An electron in a layer with a magnetic field and a Robin wall: Temple and Lehmann bounds

In effective atomic units, H = −½ d²/dz² + 2(z − 1)² acts in the 1D continuum region 0 < z < 2, with ∂ψ/∂z = 2ψ at z = 0 and ψ = 0 at z = 2. A magnetic field B = 2 lies in the plane of the walls, and the momentum along them centres its parabola at z = 1. Enclose E, the lowest level.

Bounds, including intermediate ones, are rounded outwards (lower ones down, upper ones up). Gaps and percentages come from the printed numbers.

If E < ρ ≤ E₂, the second level, then (H − E)(H − ρ) ≥ 0. That gives Temple's E ≥ ⟨H⟩ − variance/(ρ − ⟨H⟩) whenever ⟨H⟩ < ρ. Since 2 − 4z + 2z² ≥ 0, and the second level without it is at least 3.583, E₂ ≥ 3.583. Rounding down, take ρ = 3.5.

Put z = 2x and write ψ = f(x). On 0 < x < 1,
  Hf = [−f″ + (16 − 64x + 64x²)f]/8.
The measure is dx, and f needs f′(0) = 4f(0) and f(1) = 0. The first three basis functions are
  f₁ = 1 + 4x − 5x²,  Hf₁ = 13/4 − 34x² + 72x³ − 40x⁴
  f₂ = x² − x³,  Hf₂ = −1/4 + (3/4)x + 2x² − 10x³ + 16x⁴ − 8x⁵
  f₃ = x³ − x⁴,  Hf₃ = −(3/4)x + (3/2)x² + 2x³ − 10x⁴ + 16x⁵ − 8x⁶
i, j | ⟨fᵢ, fⱼ⟩ | ⟨fᵢ, Hfⱼ⟩ | ⟨Hfᵢ, Hfⱼ⟩
1, 1 | 2 | 263/105 | 20243/5040
1, 2 | 7/60 | 11/80 | 329/1440
2, 2 | 1/105 | 5/252 | 4649/55440
1, 3 | 9/140 | 419/5040 | 3133/12320
2, 3 | 1/168 | 5/336 | 925/11088
3, 3 | 1/252 | 349/27720 | 34459/360360

Alone, f₁ has ⟨H⟩ = 263/210 ≈ 1.252 and variance 0.4398. Subtracting 0.4398/2.248 ≈ 0.196 gives E ≥ 1.056.
The 2×2 secular equation 46032ε² − 266328ε + 260717 = 0 has roots 1.2483 and 4.5375 (rounded up), so E ≤ 1.2483. Lehmann's vector, which maximizes the Temple bound, is near
  f = f₁ − f₂ = 1 + 4x − 6x² + x³,
  Hf = 7/2 − (3/4)x − 36x² + 82x³ − 56x⁴ + 8x⁵,
with ⟨H⟩ = 5669/4476 ≈ 1.2665 and variance 0.4471. Subtracting 0.4471/2.234 ≈ 0.2001 gives E ≥ 1.066.
The 3×3 secular equation 112464ε³ − 1817424ε² + 7306308ε − 6352481 = 0 has roots 1.2023, 4.4871 and 10.471 (rounded up), so E ≤ 1.2023. Lehmann's vector is near
  f = f₁ + 8f₂ − 8f₃ = 1 + 4x + 3x² − 16x³ + 8x⁴,
  Hf = 5/4 + 12x − 30x² − 24x³ + 168x⁴ − 192x⁵ + 64x⁶,
with ⟨H⟩ = 12285/10186 ≈ 1.20607 and variance 0.04615. Subtracting 0.04615/2.294 ≈ 0.02012 gives E ≥ 1.1859.

More polynomials close the gap, which is given relative to Δ = E₂ − E ≈ 3.10:
functions | Ritz upper | Temple with Ritz's vector | Lehmann lower | gap/Δ | seconds
1 | 1.26 | 1.05 | 1.05 | 0.068 | 0.001
2 | 1.25 | 1.03 | 1.06 | 0.061 | 0.003
3 | 1.203 | 1.176 | 1.188 | 0.0048 | 0.004
4 | 1.203 | 1.181 | 1.190 | 0.0042 | 0.005
6 | 1.20116 | 1.20087 | 1.20100 | 5.2e-5 | 0.007
8 | 1.2011475 | 1.2011445 | 1.2011461 | 4.5e-7 | 0.01
11 | 1.201147467238 | 1.201147467156 | 1.201147467214 | 7.7e-12 | 0.02

The lower bound that each floor gives, with three functions (the last is min Hψ/ψ for a polynomial with one node):
floor | ρ | Lehmann
potential's minimum | 3.583 | 1.1885
local energy | 4.3 | 1.1923
At ρ = 3.5, raising the lower bound from 1.188 to 1.201147467214 closes 88% of the 3-function gap.

The lowest level of H + gz is concave in g, with slope ⟨z⟩. Local-energy bounds put it above 1.2098844 at g = 0.01, above 1.1924005 at g = −0.01 and below 1.2011475 at g = 0. The two chords give 0.8736 ≤ ⟨z⟩ ≤ 0.8747.